A parabolic quantum dot with Dresselhaus coupling in a magnetic field

An electron in the continuum plane has H = ½π² + ½r² + (1/3)(σ_xπ_x − σ_yπ_y) + σ_z, with π = p + 0.75(−y, x) for a field B = 1.5, Pauli matrices σ and ħ = m = e = 1. Enclose E, the second level with J = L_z − σ_z/2 = −5/2.

Bounds, including intermediate ones, are rounded outwards (lower ones down, upper ones up). Relative gaps and percentages come from the printed numbers.

The Fock–Darwin frequencies are Ω = √(1 + 0.5625) = 1.25 and Ω ± B/2 = 2 and 0.5. With n₊ and n₋ circular quanta, L_z = n₊ − n₋ and the energy is 1.25 + 2n₊ + ½n₋ + σ_z. The coupling raises n₊ while turning ↓ to ↑, with the squared element (1/3·2)²(n₊ + 1)/1.25 = (16/45)(n₊ + 1), and raises n₋ while turning ↑ to ↓, with (1/45)(n₋ + 1). The sector is a chain with energies aᵢ and bonds bᵢ from i to i + 1:
i | n₊, n₋, spin | aᵢ | bᵢ²
0 | 0, 2, ↑ | 3.25 | 1/15
1 | 0, 3, ↓ | 1.75 | 16/45
2 | 1, 3, ↑ | 5.75 | 4/45
3 | 1, 4, ↓ | 4.25 | 32/45
4 | 2, 4, ↑ | 8.25 | 1/9
5 | 2, 5, ↓ | 6.75 | 16/15
6 | 3, 5, ↑ | 10.75 | 2/15
7 | 3, 6, ↓ | 9.25 | 64/45

Cutting the chain gives upper bounds. For lower bounds, Cauchy–Schwarz trades each bond b of the tail for shifts −w and −b²/w of its two sites. If the tail then stays above ε, there are at most as many levels below ε as negative pivots dᵢ = aᵢ − ε − bᵢ²/dᵢ₊₁.

Keep 3 sites, with w alternating between 0.11 and 0.15 from b₂ on. Site 3 becomes 4.25 − 0.15 − (4/45)/0.11 ≥ 3.29191, and site 4 becomes 8.25 − 0.11 − (32/45)/0.15 ≥ 3.39925. Every two sites these rise by 2.3 and 0.13. At ε = 3.28943:
  d₂ = 2.46057 − 0.11 ≈ 2.35057
  d₁ = −1.53943 − (16/45)/2.35057 ≈ −1.690694
  d₀ = −0.03943 + (1/15)/1.690694 ≈ 0.0000015
With one negative pivot, E ≥ 3.28943. The plain cut at ε = 3.28959 has
  d₂ = 2.46041
  d₁ = −1.53959 − (16/45)/2.46 ≈ −1.6841
  d₀ = −0.03959 + (1/15)/1.6841 ≈ −0.0000041
With two negative pivots, E ≤ 3.28959.

Keep 6 sites, with w alternating between 0.15 and 0.023 from b₅ on. Site 6 becomes 10.75 − 0.023 − (16/15)/0.15 ≥ 3.6158888888, and site 7 becomes 9.25 − 0.15 − (2/15)/0.023 ≥ 3.3028985507. Every two sites these rise by 0.13 and 1.5. At ε = 3.2894331213:
  d₅ = 3.4605668787 − 0.15 ≈ 3.310567
  d₄ = 4.9605668787 − (1/9)/3.310567 ≈ 4.92700432
  d₃ = 0.9605668787 − (32/45)/4.92700432 ≈ 0.816237573
  d₂ = 2.4605668787 − (4/45)/0.816237573 ≈ 2.351666123
  d₁ = −1.5394331213 − (16/45)/2.351666123 ≈ −1.6906261636
  d₀ = −0.0394331213 + (1/15)/1.6906261636 ≈ 0.000000000050
With one negative pivot, E ≥ 3.2894331213. The plain cut at ε = 3.2894331297 has
  d₅ = 3.4605668703
  d₄ = 4.9605668703 − (1/9)/3.4606 ≈ 4.928459
  d₃ = 0.9605668703 − (32/45)/4.928459 ≈ 0.81628017
  d₂ = 2.4605668703 − (4/45)/0.81628017 ≈ 2.351671797
  d₁ = −1.5394331297 − (16/45)/2.351671797 ≈ −1.6906258072
  d₀ = −0.0394331297 + (1/15)/1.6906258072 ≈ −0.000000000037
With two negative pivots, E ≤ 3.2894331297.

In exact arithmetic, with gaps relative to the oscillator energy 1.25:
sites | first w | lower | upper | relative gap | seconds
2 | 0.16 | 3.2892 | 3.2933 | 0.0033 | 0.03
3 | 0.11 | 3.28943 | 3.28959 | 1.3e-4 | 0.04
4 | 0.15 | 3.289432 | 3.289457 | 2.0e-5 | 0.04
5 | 0.034 | 3.28943311 | 3.28943332 | 1.7e-7 | 0.04
6 | 0.15 | 3.2894331213 | 3.2894331297 | 6.7e-9 | 0.04

The eigenstate's weights on sites 0 to 5 are about 0.9755, 0.0227, 0.0015, 2.0e-4, 5.7e-6 and 5.8e-8 (uncertified). They give ⟨σ_z⟩ ≈ 0.954. Second-order perturbation theory from site 0 gives 3.25 + (1/15)/1.5 ≈ 3.29444, which is above the best upper bound by 0.40% of 1.25.

The lowest level at six values of J:
J | without the coupling | lower | upper
3/2 | 2.25 | 2.07914 | 2.07915
1/2 | 0.25 | 0.16281 | 0.16282
−1/2 | 0.75 | 0.64904 | 0.64905
−3/2 | 1.25 | 1.13549 | 1.13550
−5/2 | 1.75 | 1.62216 | 1.62217
−7/2 | 2.25 | 2.10904 | 2.10905
Of these, J = 1/2 is the lowest. Any other J has n₊ ≥ 2 or n₋ ≥ 4, so its quanta carry at least 2. Completing squares with a share 0.3 of that energy absorbs the coupling, and leaves at least 1.25 + 0.7·2 + min(−1 − (8/45)/0.3, 1 − (2/45)/0.3) ≥ 1.057, so J = 1/2 is the ground state.